The kinetic energy of 2-fluorofuran from energy bounds alone

2-Fluorofuran, C₄H₃FO, is the planar ring O–C(F)–CH–CH–CH, numbered 1 to 5 in that order, with F6 on C2. The ring atoms lie on a circle in the yz plane, with z pointing from its centre to O1 and numbers increasing from +z towards +y, and outside bonds are radial. It has O1–C2 = 1.32, C2–C3 = 1.37, C3–C4 = 1.44, C4–C5 = 1.37, C5–O1 = 1.36, C2–F6 = 1.31 and C–H = 1.09 Å. Ĥ is the Coulomb Hamiltonian of 8 π electrons (36 more are frozen) in 6 orbitals: π₁² π₂² π₃² π₄² of Hartree–Fock (RHF) in cc-pVDZ, and the 2 virtual π combinations closest to the STO-3G space. Its rounded integrals define a finite-basis problem, not the continuum one. Energies are in mEh, with totals counted from E(RHF) = −327.485 Eh. The Fock levels are π₁ −738 (69% on F6), π₂ −643 (55% on O1), π₃ −404 (37% on C4), π₄ −320 (36% on C5), π₅ 245 (33% on C2) and π₆ 340. Percentages are uncertified weights of orbitals on atoms and, below, of vectors in excitations i → a of the RHF determinant (only the largest are listed).

ψ is the lowest of 105 ¹A′ states (in Cs), and A is the kinetic energy, ½Σp² over the 8 active electrons (in Eh). Operators are projected on these states. Enclose ⟨A⟩ in ψ from the concavity of the lowest energy of Ĥ + λA, using a sharp floor under the second level and these trial states, found anew at each λ in fixed orbitals: Ritz vectors in the Hartree–Fock determinant's Krylov spaces. Bounds are rounded outwards. Widths are taken from the printed bounds; other table entries, intermediate steps and diagnostics use unrounded values.

As exceptions, the worked example's bounds on ⟨A⟩, its δ, each λ* and ratios quoted in the text come from the printed numbers. The Ritz bound U is rounded up, and Temple's L down.

Shell by shell, RHF gives 2×2.592 (π₁) + 2×2.191 (π₂) + 2×1.357 (π₃) + 2×1.339 (π₄) ≈ 14.96. A's spectrum lies between A₋ = 11.69 and A₊ = 20.23. With ψ as a trial state, the lowest ¹A′ level of Ĥ + λ(A − 15) obeys E₀(λ) ≤ E₀(0) + λ(⟨A⟩ − 15). So ⟨A⟩ is enclosed by a Ritz bound U ≥ E₀(0) and Temple's L = E − σ²/(β − E) ≤ E₀(±λ), where E and σ are a trial state's mean energy and spread. β is the second level (at λ = 0, 39% π₃ → π₅) rounded down, and is proved by an untimed Cholesky factorization after lifting the lowest state. λ is in mEh per Eh.

Krylov 4 (4 functions) has U = −48.948. At λ = 20, L = −47.9477 − 13.877²/(298 + 47.9477) ≈ −48.505, so ⟨A⟩ ≥ 15 + (−48.505 + 48.948)/20 ≈ 15.02. At λ = −20, L = −52.1842 − 22.225²/(242 + 52.1842) ≈ −53.864, so ⟨A⟩ ≤ 15 + (−48.948 + 53.864)/20 ≈ 15.25.
λ | E | σ | β | L | ⟨A⟩
−100 | −90.027 | 50.2 | 96 | −103.552 | ≤ 15.55
−50 | −61.529 | 30.7 | 192 | −65.240 | ≤ 15.33
−20 | −52.184 | 22.2 | 242 | −53.864 | ≤ 15.25
−10 | −50.278 | 19.8 | 257 | −51.548 | ≤ 15.26
−5 | −49.543 | 18.6 | 264 | −50.645 | ≤ 15.34
0 | −48.949 | 17.5 | 271 | −49.904 | –
5 | −48.495 | 16.4 | 278 | −49.323 | ≥ 14.92
10 | −48.178 | 15.5 | 285 | −48.898 | ≥ 15.00
20 | −47.948 | 13.9 | 298 | −48.505 | ≥ 15.02
50 | −50.340 | 12.6 | 331 | −50.759 | ≥ 14.96
100 | −63.925 | 19.7 | 372 | −64.817 | ≥ 14.84

Summed over excited states, the uncertified curvature −E₀″(0) is χ = 2×0.338²/377 (87% π₄ → π₅) + 2×0.657²/467 (44% π₃ → π₅) + 2×0.372²/545 (35% π₂ → π₅) + 2×0.692²/717 (67% π₁ → π₅) + … ≈ 0.00578. If the uncertainty δ = U − L(0) = 0.956 and χ stayed constant, ±λ would give a width of 2δ/λ + χλ, which is least, 0.21, at λ* = √(1.912/0.00578) ≈ 18. Of the actual 0.23, rounding aside, about 52% comes from curvature, 36% from the errors of L and the rest from the error of U. Upper bounds E cannot replace L: doing so at λ = ±2 would claim [15.0992, 15.1103], and miss the true 15.1129.

For each trial space, trying round λ in a range set by λ*, the excitation gap and A's spread, and with the width in units of 0.153, the distance from RHF's 14.960 to the uncertified true 15.113:
trial | dimension | ms each | δ | λ* | best λ tried | lower | upper | width
RHF | 1 | <0.1 | 150 | 230 | 200, −50 | 13.6 | 19.7 | 40
Krylov 2 | 2 | 0.2 | 22 | 87 | 100, −50 | 14.6 | 16.2 | 10
Krylov 4 | 4 | 0.3 | 0.96 | 18 | ±20 | 15.02 | 15.25 | 1.5
Krylov 6 | 6 | 0.4 | 0.10 | 5.9 | ±5 | 15.081 | 15.152 | 0.46
Krylov 8 | 8 | 0.5 | 0.0098 | 1.8 | ±2 | 15.102 | 15.124 | 0.14
Krylov 12 | 12 | 0.8 | 6.3×10⁻⁵ | 0.15 | ±0.2 | 15.1119 | 15.1138 | 0.012

From Krylov 4 to Krylov 12, δ shrinks 15000-fold and the width 120-fold. The RHF value, 14.96019, is first excluded by Krylov 4, and Krylov 12 proves that correlation in this space raises ⟨A⟩ by 0.1517 to 0.1537 Eh. Of the uncertified shift, 0.153, changes of occupation (chiefly π₂ −0.008, π₃ −0.042, π₄ −0.071, π₅ +0.073 and π₆ +0.052) supply 0.119. The other 0.034 is off-diagonal, A_pq times the density matrix, with its largest terms from π₃–π₅ (2×0.406×0.0170 ≈ 0.014), π₂–π₃ (2×0.451×0.00971 ≈ 0.0088) and π₁–π₄ (2×0.467×0.00730 ≈ 0.0068).